Three-index conditions on a few orbitals: BeCH₃ with C–H at 2.2 Å, (7e, 7o)

The model geometry is C3v, with these bond lengths in Å: Be–C 1.70; each C–H 1.10. Angle: H1–C–H2 107°. From there C–H1, C–H2 and C–H3 are set to 2.2 Å, the pieces moving rigidly. H is the Coulomb Hamiltonian of 7 electrons in the 7 natural orbitals of a ²A′ CASSCF/cc-pVDZ solution, with 3 inner orbitals (3 a′) kept full. This finite model is defined by its integrals in double precision, and its lower bounds say nothing about the continuum.

Orbitals (Cs labels; main atomic weights):
1 (a′): σ(Be–C, C–H); C 2p 45%, H 1s 42%
2 (a′): σ(C–H1); C 2p 43%, H1 1s 36%
3 (a″): σ(C–H2, C–H3); H2/H3 1s 54%, C 2p 43%
4 (a′): on Be; Be 2s 68%, Be 2p 22%
5 (a′): σ*(C–H); H 1s 54%, C 2p 33%
6 (a′): σ*(C–H1); C 2p 52%, H1 1s 31%
7 (a″): σ*(C–H2, C–H3); C 2p 52%, H2/H3 1s 46%

The determinant Φ with occupations |2221000⟩ and unpaired spins up lies at −53.6589 hartree. E is H's lowest doublet eigenvalue, in millihartree (mEh) from there, and −E will be called the correlation energy. On which orbitals must T1 and T2′ be imposed to mend the DQG lower bound?

Energy bounds are rounded outwards (lower ones down, upper ones up). The gaps and percentages that follow come from the printed numbers.

⟨H⟩ is linear in the one- and two-electron density matrices (the moments), so its minimum under conditions that every state obeys is a lower bound, here certified in interval arithmetic. The minimizing moments are called the optimum. With annihilators a, occupations n = a†a and their total N, ⟨B†B⟩ ≥ 0 for any linear combination B of monomials aa (D), a†a† (Q) or a†a (G). For aaa (T1) or a†aa (T2), the three-electron terms cancel in ⟨B†B + BB†⟩ ≥ 0. T2′ is ⟨B†B + CC†⟩ ≥ 0, where C is of type a†aa and B adds single annihilators to it. With S_z = S = 1/2, the sum rules are ⟨X(N↑ − 4)⟩ = ⟨X(N↓ − 3)⟩ = ⟨XS₊⟩ = 0 for X = 1 or a†a.

Full CI (404 ²A′ functions) gives a state Ψ with the leading weights |2221000⟩ 0.552, |1121110⟩ 0.065, |1211101⟩ 0.065, |2201002⟩ 0.045, |2021020⟩ 0.045, |0221200⟩ 0.043 and occupations 1.654, 1.652, 1.652, 1.003, 0.396, 0.322, 0.322. With such a weight, Φ may lie well above the Hartree–Fock determinant, which would make relative gaps look smaller. Ψ proves E ≤ −239.355 and is numerically exact, so a lower bound's gap to that is its own slack. DQG gives E ≥ −253.86 in 0.5 s, a gap of 14.505 mEh, or 6.1% of the correlation energy.

Restricted to k orbitals, T1 and T2′ are matrices with one row for each operator, or C(2k,3) + 2k C(2k,2) + 2k rows. The DQG optimum, with (uncertified) occupations 1.622, 1.649, 1.649, 1.004, 0.415, 0.331, 0.331, violates them by over 10⁻⁵ on 6 of the 21 pairs, 24 of the 35 triples and 33 of the 35 quadruples of orbitals. An eigenvalue is the least value of a condition's mean square over B with coefficients of norm 1. Each line below adds the conditions on one of the most violated sets to DQG, or on all sets of a size at once, as separate matrices.
orbitals | rows | lowest eigenvalue | E ≥ | DQG gap closed
{1,5} | 32 | −0.0095 | −253.82 | 0.3%
{1,2} | 32 | −0.0048 | −253.86 | 0%
{1,2,5} | 116 | −0.025 | −253.54 | 2.2%
{1,5,6} | 116 | −0.020 | −253.59 | 1.9%
{1,2,6} | 116 | −0.019 | −253.57 | 2.0%
{1,2,5,6} | 288 | −0.056 | −251.89 | 14%
{1,2,3,6} | 288 | −0.035 | −253.31 | 3.8%
{1,2,3,7} | 288 | −0.033 | −253.21 | 4.5%
{1,4,5,6} | 288 | −0.032 | −253.00 | 5.9%
all pairs | 672 | – | −253.81 | 0.3%
all triples | 4060 | – | −252.70 | 8.0%

Now grow the best of those quadruples, 1 [σ(Be–C, C–H)], 2 [σ(C–H1)], 5 [σ*(C–H)] and 6 [σ*(C–H1)], by adding each time the orbital that exposes the lowest eigenvalue. The DQG optimum violates T1 on the set. Take B₁ = a₅↓a₁↓a₁↑ and B₂ = a₅↓a₅↑a₁↓ (braces are anticommutators).
rounded mean of | Ψ | DQG
{B₁†, B₁} = n₁↑n₁↓n₅↓ + (1−n₁↑)(1−n₁↓)(1−n₅↓) = 1 − n₁↑ − n₁↓ − n₅↓ + n₁↑n₁↓ + n₁↑n₅↓ + n₁↓n₅↓ | 0.041 | 0.020
{B₂†, B₂} = n₁↓n₅↑n₅↓ + (1−n₁↓)(1−n₅↑)(1−n₅↓) | 0.033 | 0.000
{B₁†, B₂} = −[n₁↓n₅↓ − (1−n₁↓)(1−n₅↓)]a†₁↑a₅↑ = (1 − n₁↓ − n₅↓)a†₁↑a₅↑ | 0.003 | 0.016
In the last column B₂ has a mean square of about zero, which by Cauchy–Schwarz leaves no room for such a cross term. For B = B₁ − B₂, ⟨B†B + BB†⟩ = 0.020 + 0.000 − 2×0.016 = −0.012, against 0.068 in Ψ.
The DQG optimum violates T2′ on the set. Take B₁ = a†₁↑a₂↓a₁↓ and B₂ = a†₂↑a₂↓a₁↓.
rounded mean of | Ψ | DQG
{B₁†, B₁} = (1−n₁↑)n₁↓n₂↓ + n₁↑(1−n₁↓)(1−n₂↓) = n₁↑ − n₁↑n₁↓ − n₁↑n₂↓ + n₁↓n₂↓ | 0.0477 | 0.0411
{B₂†, B₂} = n₁↓(1−n₂↑)n₂↓ + (1−n₁↓)n₂↑(1−n₂↓) | 0.0308 | 0.0192
{B₁†, B₂} = −[n₁↓n₂↓ − (1−n₁↓)(1−n₂↓)]a†₂↑a₁↑ = (1 − n₁↓ − n₂↓)a†₂↑a₁↑ | 0.0237 | 0.0332
In the last column the cross term's size exceeds the Cauchy–Schwarz limit √(0.0411×0.0192) = 0.0281. For B = B₁ − B₂, ⟨B†B + BB†⟩ = 0.0411 + 0.0192 − 2×0.0332 = −0.0061, against 0.0311 in Ψ. With 288 rows on {1,2,5,6} (0.7 s), E ≥ −251.89: 14% of the DQG gap is closed.

Adding orbital 3, 4 or 7 would expose an eigenvalue of −0.043, −0.027 or −0.049, so 7 [σ*(C–H2, C–H3)] is next. The previous optimum violates T1 on the enlarged set. Take B₁ = a₇↓a₇↑a₁↓, B₂ = a₆↑a₅↓a₂↓ and B₃ = a₅↓a₅↑a₁↓, with {B₁†, B₂} = 0.
rounded mean of | Ψ | optimum
{B₁†, B₁} = n₁↓n₇↑n₇↓ + (1−n₁↓)(1−n₇↑)(1−n₇↓) = 1 − n₁↓ − n₇↑ − n₇↓ + n₁↓n₇↑ + n₁↓n₇↓ + n₇↑n₇↓ | 0.1586 | 0.1595
{B₂†, B₂} = n₂↓n₅↓n₆↑ + (1−n₂↓)(1−n₅↓)(1−n₆↑) | 0.0530 | 0.0520
{B₃†, B₃} = n₁↓n₅↑n₅↓ + (1−n₁↓)(1−n₅↑)(1−n₅↓) | 0.0328 | 0.0174
{B₁†, B₃} = [n₁↓ + (1−n₁↓)]a†₇↑a†₇↓a₅↓a₅↑ = a†₇↑a†₇↓a₅↓a₅↑ | 0.0353 | 0.0459
{B₂†, B₃} = −[n₅↓ + (1−n₅↓)]a†₂↓a†₆↑a₅↑a₁↓ = −a†₂↓a†₆↑a₅↑a₁↓ | 0.0220 | 0.0227
For B = B₁ + B₂ − 3B₃, the last column gives ⟨B†B + BB†⟩ = 0.1595 + 0.0520 + 9×0.0174 − 6×0.0459 − 6×0.0227 = −0.0435, against 0.1630 in Ψ.
The previous optimum violates T2′ on the enlarged set. Take B₁ = a†₅↑a₇↓a₆↓, B₂ = a†₆↑a₇↓a₆↓ and B₃ = a†₇↑a₆↓a₅↓.
rounded mean of | Ψ | optimum
{B₁†, B₁} = (1−n₅↑)n₆↓n₇↓ + n₅↑(1−n₆↓)(1−n₇↓) = n₅↑ − n₅↑n₆↓ − n₅↑n₇↓ + n₆↓n₇↓ | 0.0770 | 0.0982
{B₂†, B₂} = (1−n₆↑)n₆↓n₇↓ + n₆↑(1−n₆↓)(1−n₇↓) | 0.0506 | 0.0555
{B₃†, B₃} = n₅↓n₆↓(1−n₇↑) + (1−n₅↓)(1−n₆↓)n₇↑ | 0.0703 | 0.0329
{B₁†, B₂} = −[n₆↓n₇↓ − (1−n₆↓)(1−n₇↓)]a†₆↑a₅↑ = (1 − n₆↓ − n₇↓)a†₆↑a₅↑ | 0.0000 | −0.0085
{B₁†, B₃} = [n₆↓ + (1−n₆↓)]a†₇↑a†₇↓a₅↓a₅↑ = a†₇↑a†₇↓a₅↓a₅↑ | 0.0353 | 0.0459
{B₂†, B₃} = −[n₆↓ + (1−n₆↓)]a†₇↑a†₇↓a₆↑a₅↓ = −a†₇↑a†₇↓a₆↑a₅↓ | 0.0219 | 0.0276
For B = B₁ + B₂ − 2B₃, the last column gives ⟨B†B + BB†⟩ = 0.0982 + 0.0555 + 4×0.0329 − 2×0.0085 − 4×0.0459 − 4×0.0276 = −0.0257, against 0.1800 in Ψ. With 580 rows on {1,2,5,6,7} (0.9 s), E ≥ −249.94: 27% of the DQG gap is closed.

Adding orbital 3 or 4 would expose an eigenvalue of −0.072 or −0.026, so 3 [σ(C–H2, C–H3)] is next. The previous optimum violates T1 on the enlarged set. Take B₁ = a₆↑a₅↑a₁↓ and B₂ = a₇↑a₆↑a₃↓.
rounded mean of | Ψ | optimum
{B₁†, B₁} = n₁↓n₅↑n₆↑ + (1−n₁↓)(1−n₅↑)(1−n₆↑) = 1 − n₁↓ − n₅↑ − n₆↑ + n₁↓n₅↑ + n₁↓n₆↑ + n₅↑n₆↑ | 0.028 | 0.022
{B₂†, B₂} = n₃↓n₆↑n₇↑ + (1−n₃↓)(1−n₆↑)(1−n₇↑) | 0.034 | 0.015
{B₁†, B₂} = −[n₆↑ + (1−n₆↑)]a†₁↓a†₅↑a₇↑a₃↓ = −a†₁↓a†₅↑a₇↑a₃↓ | −0.022 | −0.027
In the last column the cross term's size exceeds the Cauchy–Schwarz limit √(0.022×0.015) = 0.018. For B = B₁ + B₂, ⟨B†B + BB†⟩ = 0.022 + 0.015 − 2×0.027 = −0.017, against 0.018 in Ψ.
The previous optimum violates T2′ on the enlarged set. Take B₁ = a†₃↓a₇↓a₁↑, B₂ = a†₂↓a₇↓a₃↑ and B₃ = a†₁↓a₇↓a₃↑.
rounded mean of | Ψ | optimum
{B₁†, B₁} = n₁↑(1−n₃↓)n₇↓ + (1−n₁↑)n₃↓(1−n₇↓) = n₃↓ − n₁↑n₃↓ + n₁↑n₇↓ − n₃↓n₇↓ | 0.1684 | 0.1688
{B₂†, B₂} = (1−n₂↓)n₃↑n₇↓ + n₂↓(1−n₃↑)(1−n₇↓) | 0.0396 | 0.0259
{B₃†, B₃} = (1−n₁↓)n₃↑n₇↓ + n₁↓(1−n₃↑)(1−n₇↓) | 0.0357 | 0.0170
{B₁†, B₂} = −[n₇↓ + (1−n₇↓)]a†₁↑a†₂↓a₃↓a₃↑ = −a†₁↑a†₂↓a₃↓a₃↑ | −0.0237 | −0.0245
{B₁†, B₃} = −[n₇↓ + (1−n₇↓)]a†₁↑a†₁↓a₃↓a₃↑ = −a†₁↑a†₁↓a₃↓a₃↑ | −0.0352 | −0.0491
{B₂†, B₃} = −[n₃↑n₇↓ − (1−n₃↑)(1−n₇↓)]a†₁↓a₂↓ = (1 − n₃↑ − n₇↓)a†₁↓a₂↓ | −0.0071 | −0.0123
For B = B₁ + B₂ + 2B₃, the last column gives ⟨B†B + BB†⟩ = 0.1688 + 0.0259 + 4×0.0170 − 2×0.0245 − 4×0.0491 − 4×0.0123 = −0.0319, against 0.1342 in Ψ. With 1,024 rows on {1,2,3,5,6,7} (2.0 s), E ≥ −243.80: 69% of the DQG gap is closed.

Orbital 4 [on Be] comes last. With 1,652 rows on {1,2,3,4,5,6,7} (5.9 s), E ≥ −240.382: 93% of the DQG gap is closed, and 1.027 mEh (0.43% of the correlation energy) is left.

Leaving one orbital out loses part of the full gain, from DQG to T1 and T2′ on all orbitals:
orbital | occupation in Ψ | E ≥ | share of the full gain lost
1 [σ(Be–C, C–H)] | 1.654 | −248.96 | 64%
2 [σ(C–H1)] | 1.652 | −247.78 | 55%
3 [σ(C–H2, C–H3)] | 1.652 | −247.38 | 52%
4 [on Be] | 1.003 | −243.80 | 25%
5 [σ*(C–H)] | 0.396 | −249.32 | 66%
6 [σ*(C–H1)] | 0.322 | −248.00 | 57%
7 [σ*(C–H2, C–H3)] | 0.322 | −247.56 | 53%

So 6 of the 7 orbitals, with 62% of the rows, bring 75% of what all 7 gain.